Free energy of the spin-½ Ising antiferromagnet in a tilted field on the NbO net at T = 2

The infinite NbO net has sites A, B and C in each cell (x,y,z). The bonds are A–B, A–B(−1,−1,0), A–C, A–C(−1,0,−1), B–C(0,1,0), B–C(0,0,−1) and their translates, where a bare letter means cell 0. Each site has Pauli matrices X, Y, Z, and H is the sum of ZᵢZⱼ over bonds and −Xᵢ − Zᵢ over sites. Bound f = −T ln tr e^(−H/T) per site.

Bounds are rounded outwards (lower ones down, upper ones up). Gaps and their scale Δ come from the printed numbers, and Δ is rounded up.

Cover the lattice with copies of a tile of N sites. The product of their Gibbs states gives Nf ≤ −T ln tr e^(−H_tile/T) + ⟨cut bonds⟩ (Gibbs–Bogoliubov). For a lower bound, put bonds related by H's symmetries in one class, and divide each coupling in the tile by the share of its class that the tiles keep. H is then the mean of that tiling's symmetric images, and as f is concave in H, Nf is at least the scaled tile's free energy.

The tile 1 = A, 2 = B, 3 = C has these levels.
the characteristic polynomial has the factor E⁶ − 30E⁴ − 32E³ + 108E² + 64E − 40, and the levels are −4.108, −2.691, −√2, −0.947, 0.399, √2, 1.692, 5.654
With them unrounded, the trace is e^(2.05) + e^(1.35) + e^(0.71) + e^(0.47) + e^(−0.20) + … ≈ 17.072, and the cut bonds add 0.2811, so f ≤ −1.7979. Scaling 1–2, 1–3 by 3 makes the trace e^(3.6795) + e^(2.775) + e^(0.707) + e^(0.62) + e^(−0.61) + … ≈ 60.76, so f ≥ −2.7380.

These are the bounds from the most compact tiles found, with times that leave out that search.
N | bonds kept | f ≥ | f ≤ | time
3 | 2 of 6 | −2.7380 | −1.7979 | 0.02 s
6 | 6 of 12 | −2.4784 | −1.8945 | 0.02 s
9 | 10 of 18 | −2.4376 | −1.9206 | 0.4 s

Now order the sites by z, then y, then x, then letter. Give each a shield, a few earlier sites, and let h be its bonds to earlier sites plus its field. By strong subadditivity, f is at least the mean over sites of ⟨h⟩ − T[S(site and shield) − S(shield)]. Each term alone is at least −T ln λmax(R), where R is e^(−h/T) traced over the site.
A has the earlier neighbours B(−1,−1,0), C(−1,0,−1), and R has eigenvalues 2.521 (×3), 5.066. Its shield then grows by B(0,−1,0), C(0,0,−1).
B has the earlier neighbours A, C(0,0,−1), and R has eigenvalues 2.521 (×3), 5.066. Its shield then grows by C(0,1,−1), C(1,1,−1).
C has the earlier neighbours A, B(0,−1,0), and R has eigenvalues 2.521 (×3), 5.066. Its shield then grows by C(−1,0,0), C(0,−1,0).
So −(2/3) ln(5.066 × 5.066 × 5.066) gives f ≥ −3.25. The Markov entropy decomposition instead minimizes that mean over density matrices that agree wherever their images under H's symmetries overlap, with shields grown to k sites. Its gap to the best tiling's f ≤ −1.9206 is given relative to Δ = 0.876, the most that the best lower bound lets f lie below −T ln 2.
k | unknown averages | f ≥ | gap/Δ | time
2 | 20 | −2.4178 | 57% | 0.1 s
3 | 181 | −2.2898 | 42% | 1 s
4 | 862 | −2.2613 | 39% | 9 s

These are some uncertified averages in the density matrices that attain those bounds, with a dash where none of them holds the sites.
average | k = 2 | k = 3 | k = 4
⟨ZZ⟩ on A, B | −0.671 | −0.669 | −0.675
⟨X⟩ on A | 0.264 | 0.290 | 0.286
⟨Z⟩ on A | 0.076 | 0.063 | 0.071
⟨ZZ⟩ on A, B(0,−1,0) | 0.932 | 0.677 | 0.657
⟨ZZ⟩ on B(−1,−1,0), B(0,−1,0) | – | −0.667 | −0.669
⟨ZZ⟩ on C(−1,0,−1), B(0,−1,0) | – | −0.839 | −0.694
⟨ZZ⟩ on B(0,−1,0), C(−1,0,0) | – | 0.915 | 0.916

With translations as the only lattice symmetry, k = 3 gives −2.3500. For comparison, the high-temperature series −T ln 2 − 2T⁻¹ + 2T⁻² − (29/6)T⁻³ is no bound. It is set beside the bounds on f here.
T | k = 3 ≥ | tiles ≤ | series
8 | −5.785 | −5.715 | −5.773
4 | −3.243 | −3.081 | −3.223
2 | −2.290 | −1.920 | −2.490
1 | −2.139 | −1.571 | −5.526
1/2 | −2.135 | −1.637 | −35.013